Order of two Bloch levels at Γ in a hexagonal lattice with space group P31c

A particle in the infinite continuum has H = −∇² + V, with

V = C₁ + C₂ − C₃
C₁ = [sin x − sin y − sin(x − y)] cos z
C₂ = sin(2x − y) − sin(x − 2y) − sin(x + y)
C₃ = [cos x + cos y + cos(x − y)] sin 2z

The coordinates are the phases bᵢ·r of the cell's reciprocal basis, so ∇² = ∂x² + ∂x∂y + ∂y² + 1.5∂z², with energies in units of ħ²b₁²/2m. Reciprocal vectors G = (h, j, l) have integer entries, and |G|² = h² + hj + j² + 1.5l².

At Bloch vector k = (0, 0, 0), sector A is odd under (x, y, z) → (−x, −x + y, z + π) and (y, x, z + π). Sector B is even under (−x, −x + y, z + π) and (y, x, z + π). Bound their lowest levels, E_A and E_B, and Δ = E_B − E_A.

Bounds are rounded outwards (lower ones down, upper ones up), and each term in a sum's upper bound is rounded up. Percentages, and bounds on Δ for this V, come from the printed numbers.

Term by term V ≥ −(1×3 + 1×3 + 1×3) = −9, and subdividing the cell proves V ≥ v = −3.56.

Sector A has symmetrized waves of kinetic energy 1, 1.5, 1.5, …, of which nine are needed.

function | kinetic energy t | mean square
f₁ = sin x − sin y − sin(x − y) | 1 | 3/2
f₂ = cos z | 1.5 | 1/2
f₃ = [cos x + cos y + cos(x − y)] cos z | 2.5 | 3/4
f₄ = cos(2x − y + z) + cos(x − 2y − z) + cos(x + y − z) | 4.5 | 3/2
f₅ = cos(2x − y − z) + cos(x − 2y + z) + cos(x + y + z) | 4.5 | 3/2
f₆ = [cos 2x + cos 2y + cos(2x − 2y)] cos z | 5.5 | 3/4
f₇ = cos(3x − 2y) − cos(3x − y) − cos(2x − 3y) + cos(2x + y) + cos(x − 3y) − cos(x + 2y) | 7 | 3
f₈ = [sin x − sin y − sin(x − y)] sin 2z | 7 | 3/4
f₉ = [sin 2x − sin 2y − sin(2x − 2y)] sin 2z | 10 | 3/4

C₁f₁ = (3/2) f₂ − f₃ + (1/2) f₄ + (1/2) f₅ − (1/2) f₆
C₂f₁ = (1/2) f₇
C₃f₁ = −f₈ + (1/2) f₉
Vf₁ = 1.5 f₂ − f₃ + 0.5 f₄ + 0.5 f₅ − 0.5 f₆ + 0.5 f₇ + f₈ − 0.5 f₉

So f₁ has energy θ = 1, and squared couplings (after normalization) w₂ = 1.5²/3 = 0.75, w₃ = 1²/2 = 0.5, w₄ = 0.5² = 0.25, w₅ = 0.5² = 0.25, w₆ = 0.5²/2 = 0.125, w₇ = 0.5²×2 = 0.5, w₈ = 1²/2 = 0.5 and w₉ = 0.5²/2 = 0.125. Orthogonal to f₁, H ≥ t + v ≥ 1.5 − 3.56 = −2.06. By the Schur complement, any E below −2.06 with Σ w/(t + v − E) ≤ θ − E is a lower bound. At E = −2.35 the sum is 0.75/0.29 + 0.5/1.29 + 0.5/3.29 + 0.125/4.29 + 1/5.79 + 0.125/8.79 ≤ 2.587 + 0.388 + 0.152 + 0.030 + 0.173 + 0.015 = 3.345, and θ − E = 3.35, so E_A ≥ −2.35. Temple's inequality gives nothing from f₁, since −2.06, the bound on the sector's second level, doesn't exceed θ. V averages 0 in f₂, so f₁ + u f₂ has energy (1 + u + 0.5 u²)/(1 + (1/3) u²), and u = −1.3 gives E_A ≤ 0.35.

Sector B starts at t = 0, 1, 2.5, …, of which four are needed.

function | t | mean square
g₁ = 1 | 0 | 1
g₂ = [sin x − sin y − sin(x − y)] cos z | 2.5 | 3/4
g₃ = sin(2x − y) − sin(x − 2y) − sin(x + y) | 3 | 3/2
g₄ = [cos x + cos y + cos(x − y)] sin 2z | 7 | 3/4

C₁g₁ = g₂
C₂g₁ = g₃
C₃g₁ = g₄
Vg₁ = g₂ + g₃ − g₄

Here θ = 0, and w₂ = 1²×(3/4) = 0.75, w₃ = 1²×(3/2) = 1.5 and w₄ = 1²×(3/4) = 0.75. E must stay below 1 − 3.56 = −2.56. At E = −2.57 the sum is 0.75/1.51 + 1.5/2.01 + 0.75/6.01 ≤ 0.497 + 0.747 + 0.125 = 1.369, and θ − E = 2.57, so E_B ≥ −2.57. Temple fails, as −2.56 ≤ θ. V averages 0 in g₃, so g₁ + u g₃ has energy (3 u + 4.5 u²)/(1 + 1.5 u²), and u = −0.29 gives E_B ≤ −0.43.

So far −2.92 ≤ Δ ≤ 1.92, which leaves the order open. Now let P project on a sector's n functions of least kinetic energy, listed above or not. Ritz's upper bound ignores the rest. Schur's lower bound keeps the couplings to them, but lowers V to −3.56 among them. Aronszajn's lowers W = V + 3.56 ≥ 0 to WP(PWP)⁻¹PW, and also bounds the second level, which Temple's inequality needs.

sector | n | Ritz (upper) | Schur | Aronszajn | Temple | (upper − best lower)/splitting | time
A | 1 | 1.00 | −2.35 | −2.10 | no bound | 520% | 4 ms
A | 3 | 0.35 | −1.55 | −1.24 | no bound | 267% | 7 ms
A | 10 | 0.00 | −0.37 | −0.30 | −2.26 | 50% | 6 ms
A | 23 | −0.179 | −0.206 | −0.204 | −0.502 | 4.2% | 16 ms
A | 54 | −0.1979 | −0.1992 | −0.1991 | −0.2233 | 0.20% | 17 ms
A | 121 | −0.198935 | −0.198955 | −0.198954 | −0.199655 | 0.0032% | 43 ms
A | 267 | −0.19895235 | −0.19895253 | −0.19895254 | −0.19896291 | 3.0×10⁻⁵% | 0.2 s
B | 1 | 0.00 | −2.57 | −2.57 | no bound | 431% | 4 ms
B | 4 | −0.31 | −1.70 | −1.43 | no bound | 188% | 4 ms
B | 9 | −0.68 | −0.88 | −0.85 | −1.81 | 29% | 5 ms
B | 24 | −0.784 | −0.799 | −0.798 | −0.916 | 2.3% | 7 ms
B | 53 | −0.79426 | −0.79485 | −0.79483 | −0.80527 | 0.096% | 12 ms
B | 120 | −0.7947600 | −0.7947668 | −0.7947666 | −0.7949723 | 0.0011% | 34 ms

Hence −0.59581425 ≤ Δ ≤ −0.59580747, and B is lower. Among all the levels at this k (uncertified), E_A is band 4 and E_B is band 1.

First-order perturbation theory gives Δ = −1. Second order gives 1 − 0.75/0.5 − 0.5/1.5 − 0.5/3.5 − 0.125/4.5 − 1/6 − 0.125/9 ≈ −1.185 for A, which is provably too low, by about 165% of |Δ|. For B it gives 0 − 0.75/2.5 − 1.5/3 − 0.75/7 ≈ −0.907, which is provably too low, by about 19% of |Δ|.

With λV in place of V, the two unrounded second-order sums predict Δ ≈ −1 + 1.277 λ².

λ | predicted | certified Δ
−1 | 0.277 | [−0.596, −0.595]
0.25 | −0.920 | [−0.934, −0.933]
0.5 | −0.681 | [−0.810, −0.809]
1 | 0.277 | [−0.596, −0.595]
2 | 4.11 | [−0.347, −0.346]
4 | 19.4 | [−0.122, −0.121]